Casimir bounds for Ni₅Cr₃ as an 8-site fragment of the kagome lattice

Sites 1, 3, 4, 7, 8 are Ni²⁺ (s = 1); sites 2, 5, 6 are Cr³⁺ (s = 3/2). H = Σ J Sᵢ·Sⱼ over 10 bonds (model values, cm⁻¹):
J = 16 on 4–5
J = 12 on 1–3, 1–4, 2–5, 2–6, 3–4, 5–6, 6–7, 6–8, 7–8
Bound E₀, the lowest of its 15,552 energies, by splitting H into solvable pieces.

Bounds are rounded outwards (lower ones down, upper ones up). Gaps, the slack and its shares come from the printed numbers.

If H is a sum of pieces, E₀ is at least the sum of their lowest eigenvalues. S(A) sums the spins on the sites A, so S(A)² = Σ s(s+1) + 2Σ Sᵢ·Sⱼ. Two such spins of sizes a and b, coupled to c (written a ⊗ b → c), have S(A)·S(B) = [c(c+1) − a(a+1) − b(b+1)]/2. Images are under the 4 symmetries generated by (7 8) and (1 3).

Minimizing each bond, E₀ ≥ −4×12×1×(1 + 1) − 3×12×(3/2)×(3/2 + 1) − 16×1×(3/2 + 1) − 2×12×1×(3/2 + 1) = −331. That would need S₆·S(2,5,7,8) = −2×3.75 − 2×2.5 = −12.5, below its minimum −9.

A star is a site with some of its neighbours. A linear program shares the couplings among stars:
  6 S₆·S(2,5,7,8) ≥ −6×(3/2)×(5 + 1) = −54
  10 S₄·S(1,3,5) ≥ −10×1×(7/2 + 1) = −45
  6 S₅·S(2,4,6) ≥ −6×(3/2)×(4 + 1) = −45
  2 S₁·S(3,4) ≥ −2×1×(2 + 1) = −6; likewise S₃·S(1,4)
  6 S₂·S(5,6) ≥ −6×(3/2)×(3 + 1) = −36
  6 S₇·S(6,8) ≥ −6×1×(5/2 + 1) = −21; likewise S₈·S(6,7)
  8 S₁·S₃ ≥ −8×1×(1 + 1) = −16
Pairs in several pieces get their full J: 8 + 2×2 = 12 on 1–3; 10 + 2 = 12 on 1–4; 2×6 = 12 on 2–5, 2–6, 5–6, 6–7, 7–8; 10 + 6 = 16 on 4–5 (and pairs equivalent by symmetry). So E₀ ≥ −54 − 45 − 45 − 2×6 − 36 − 2×21 − 16 = −250. No weights do better: ⟨Sᵢ·Sⱼ⟩ = −2 on 1–3, 7–8; −1 on 1–4, 3–4; −2.5 on 2–5, 4–5, 5–6; −3.5 on 2–6; −1.5 on 6–7, 6–8 obeys all such inequalities at this energy. But it makes S(2,5,6)² = 11.25 + 2×(−2×2.5 − 3.5) = −5.75, below its minimum 0.75.

Adding triangles:
  6 S(1,3,4)² ≥ 0
  6 S(2,5,6)² ≥ 6×(1/2)×(3/2) = 4.5
  6 S(6,7,8)² ≥ 6×(1/2)×(3/2) = 4.5
  16 S₄·S₅ ≥ −16×1×(3/2 + 1) = −40
Subtract the squares' s(s+1) terms, 30×2 + 24×3.75 = 150. So E₀ ≥ 4.5 + 4.5 − 40 − 150 = −181.

S(A)², S(B)² and S(A)·S(B) commute, so mixed pieces are solvable too, bonded or not:
  8 S₆·S(2,5,7,8) + 2 S(2,5,7,8)² is least at 3/2 ⊗ 3 → 3/2: 8×(−6) + 2×12 = −24
  −4 S(2,5)·S(7,8) + 2 S(2,5)² + (2/3) S(7,8)² is least at 2 ⊗ 2 → 4: −4×4 + 2×6 + (2/3)×6 = 0
  12 S₄·S(1,3,5) + (12/5) S(1,3,5)² is least at 1 ⊗ 5/2 → 3/2: 12×(−7/2) + (12/5)×(35/4) = −21
  4 S₅·S(2,4,6) + S(2,4,6)² is least at 3/2 ⊗ 3 → 3/2: 4×(−6) + 12 = −12
  −2 S₄·S(2,6) + S(2,6)² is least at 1 ⊗ 1 → 2: −2×1 + 2 = 0
  −(24/5) S₅·S(1,3) + (18/5) S(1,3)² is least at 3/2 ⊗ 1 → 5/2: −(24/5)×(3/2) + (18/5)×2 = 0
  4 S₆·S(7,8) + (10/3) S(7,8)² is least at 3/2 ⊗ 1 → 1/2: 4×(−5/2) + (10/3)×2 = −10/3
Pairs in several pieces get their full J: 36/5 + 24/5 = 12 on 1–3; 24/5 − 24/5 = 0 on 1–5; 2 − 2 = 0 on 2–4, 4–6; 3×4 = 12 on 2–5; 8 + 2×2 = 12 on 2–6; 4 − 4 = 0 on 2–7, 5–7; 12 + 4 = 16 on 4–5; 8 + 4 = 12 on 5–6, 6–7; 20/3 + 4 + 4/3 = 12 on 7–8. Subtract the squares' s(s+1) terms, (72/5)×(15/4) + 25×2 = 104. So E₀ ≥ −24 − 21 − 12 − 10/3 − 104 = −493/3.

Any state's mean energy bounds E₀ from above. A collinear state with 4, 6 down frustrates 1–3, 2–5, 7–8 and gives −2×27 − 24 − 2×18 − 2×12 + 2×12 + 27 = −87. In a coupled state Sᵢ acts as gᵢS(A) (projection theorem), with g = 1 at first. Joining A to B adds the energy K times the product S(A)·S(B), where K = Σ J gᵢgⱼ over the bonds between them:
  S₇ with S₈, 1 ⊗ 1 → 1: product (2 − 2 − 2)/2 = −1, K = 12, energy −12; g scales by 1/2 and 1/2.
  S₁ with S₃, 1 ⊗ 1 → 1: product (2 − 2 − 2)/2 = −1, K = 12, energy −12; g scales by 1/2 and 1/2.
  S(1,3) with S₅, 1 ⊗ 3/2 → 5/2: product (8.75 − 2 − 3.75)/2 = 1.5, K = 0, energy 0; g scales by (2 + 1.5)/8.75 = 2/5 and 3/5.
  S(1,3,5) with S₄, 5/2 ⊗ 1 → 3/2: product (3.75 − 8.75 − 2)/2 = −3.5, K = 2×12×(1/5) + 16×(3/5) = 14.4, energy −50.4; g scales by (8.75 − 3.5)/3.75 = 7/5 and −2/5.
  S(1,3,4,5) with S₂, 3/2 ⊗ 3/2 → 1: product (2 − 3.75 − 3.75)/2 = −2.75, K = 12×(21/25) = 10.08, energy −27.72; g scales by 1/2 and 1/2.
  S(1…5) with S(7,8), 1 ⊗ 1 → 2: product (6 − 2 − 2)/2 = 1, K = 0, energy 0; g scales by 1/2 and 1/2.
  S(1…5,7,8) with S₆, 2 ⊗ 3/2 → 1/2: product (0.75 − 6 − 3.75)/2 = −4.5, K = 3×12×(1/4) + 12×(21/100) = 11.52, energy −51.84.
So E₀ ≤ −2×12 − 50.4 − 27.72 − 51.84 = −153.96, with S = 1/2.

method | certified E₀ | relative gap to −156.04
10 bonds | ≥ −331.00 | 112%
+ 24 stars | ≥ −250.00 | 60%
+ 3 triangles | ≥ −181.00 | 16%
7 pieces as above | ≥ −164.34 | 5.3%
best mixed pieces found (0.2 s) | ≥ −163.27 | 4.6%
SDP, ⟨O†O⟩ ≥ 0 for O linear in the spins (17 moments, <0.1 s) | ≥ −193.82 | 24%
SDP, O quadratic (201 moments, 0.1 s) | ≥ −160.04 | 2.6%
collinear | ≤ −87.00 | 44%
coupled | ≤ −153.96 | 1.3%
diagonalization (blocks ≤ 499, 0.2 s) | −156.05 to −156.04 | 0

Uncertified ⟨Sᵢ·Sⱼ⟩, averaged over images, in the ground state (coupled state in brackets): −1.00 (−1.00) on 1–3, −0.74 (−0.70) on 1–4, −2.33 (−2.31) on 2–5, −1.57 (−1.13) on 2–6, −1.97 (−2.10) on 4–5, −0.71 (−0.95) on 5–6, −1.15 (−1.13) on 6–7, −1.00 (−1.00) on 7–8. The last split's slack, −156.04 + 164.34 = 8.3, divides among its pieces by how far their means in that state (from unrounded correlations) exceed their minima:
piece | mean | minimum | share with images
−4 S(2,5)·S(7,8) + 2 S(2,5)² + (2/3) S(7,8)² | 2.7 | 0 | 33%
−2 S₄·S(2,6) + S(2,6)² | 1.6 | 0 | 19%
8 S₆·S(2,5,7,8) + 2 S(2,5,7,8)² | −22.63 | −24 | 17%
4 S₅·S(2,4,6) + S(2,4,6)² | −10.9 | −12 | 13%
4 S₆·S(7,8) + (10/3) S(7,8)² | −2.54 | −10/3 | 10%
12 S₄·S(1,3,5) + 2.4 S(1,3,5)² | −20.58 | −21 | 5%
−4.8 S₅·S(1,3) + 3.6 S(1,3)² | 0.29 | 0 | 3%

Diagonalization finds S = 1/2 for the ground state. It puts other total spins, led by 3/2, above −153.30, so at least 2.74 cm⁻¹ higher.